A ring of 15 squares around 1/10 of a flux quantum

A B C D E
F ○ ○ G H
I ○ J K L
M N O · ·

A flux f = 1/10 threads the hole ○, and the lettered unit squares are field-free, with Neumann walls. Bound the lowest eigenvalue λ₁ of the continuum magnetic Laplacian.

Bounds, including those on the difference between two levels, are rounded outwards (lower ones down, upper ones up). Gaps and that difference come from the printed bounds.

For an upper bound, let ψ have constant modulus, and let its phase change only across the strips from the hole to the outside: B, C, F, I and N of length 1; GH and JO of length 2; JKL of length 3. They cross at right angles in J, and add like resistors, to Σ1/length = 19/3, so λ₁ ≤ (π/5)²/(15×19/3) ≤ 0.00416.

From below, split ψ into its means on the squares and a remainder, which costs at least π². That gives 1/λ₁ ≤ 1/a + 1/π², where a is the lowest level of the squares' graph Laplacian, with the phase π/5 on MN. Less 0.00231, that matrix has these Gaussian pivots:

square | neighbours | diagonal | pivot
A | B F | 1.99769 | 1.998
B | A C | 1.99769 | 1.497
C | B D | 1.99769 | 1.330
D | C E G | 2.99769 | 2.246
E | D H | 1.99769 | 1.552
F | A I | 1.99769 | 1.209
G | D H K | 2.99769 | 2.407
H | E G L | 2.99769 | 1.652
I | F M | 1.99769 | 1.156
J | K O | 1.99769 | 1.998
K | G J L | 2.99769 | 1.900
L | H K | 1.99769 | 0.454
M | I N | 1.99769 | 1.098
N | M O | 1.99769 | 1.087
O | J N | 1.99769 | 0.00011

All 15 are positive, so a > 0.00231 and λ₁ ≥ 0.00230. On Crouzeix–Raviart triangles of diameter h:

h | edges | Liu's bound | linear Ritz | gap/Ritz | time
1 | 103 | 0.00261 | 0.00326 | 20% | 20 ms
1/2 | 386 | 0.00276 | 0.00303 | 8.9% | 20 ms
1/4 | 1492 | 0.00283 | 0.00294 | 3.7% | 40 ms
1/8 | 5864 | 0.002861 | 0.002903 | 1.4% | 0.2 s

Given Liu's bound on a higher level, Lehmann–Goerisch with quartic elements encloses two.

f | graph bound | given | λ₁ | λ₂ | strips' bound
1/12 | 0.00160 | λ₃ ≥ 0.374 | 0.002002 to 0.002003 | 0.2268 to 0.2269 | π²/3420 ≤ 0.00289
1/10 | 0.00230 | λ₃ ≥ 0.38 | 0.002881 to 0.002882 | 0.2217 to 0.2218 | π²/2375 ≤ 0.00416
1/6 | 0.00640 | λ₃ ≥ 0.409 | 0.007967 to 0.007968 | 0.1980 to 0.1981 | π²/855 ≤ 0.0116
1/4 | 0.0141 | λ₃ ≥ 0.451 | 0.01773 to 0.01774 | 0.1661 to 0.1662 | π²/380 ≤ 0.0260
1/3 | 0.0248 | λ₃ ≥ 0.493 | 0.03085 to 0.03087 | 0.1359 to 0.1360 | 4π²/855 ≤ 0.0462
5/12 | 0.0370 | λ₃ ≥ 0.528 | 0.04576 to 0.04577 | 0.1104 to 0.1105 | 5π²/684 ≤ 0.0722
1/2 | 0.0447 | λ₃ ≥ 0.542 | 0.05476 to 0.05477 | 0.09784 to 0.09786 | π²/95 ≤ 0.104

At f = 1/2 they avoid crossing by 0.0430 to 0.0431, and the lower quartic state has these probabilities, in percent and uncertified:

 1.4  3.4  6.9 10.1 11.6
 0.2    ○    ○ 10.9 11.8
 0.4    ○  8.6 10.6 11.9
 1.7  3.8  6.7    ·    ·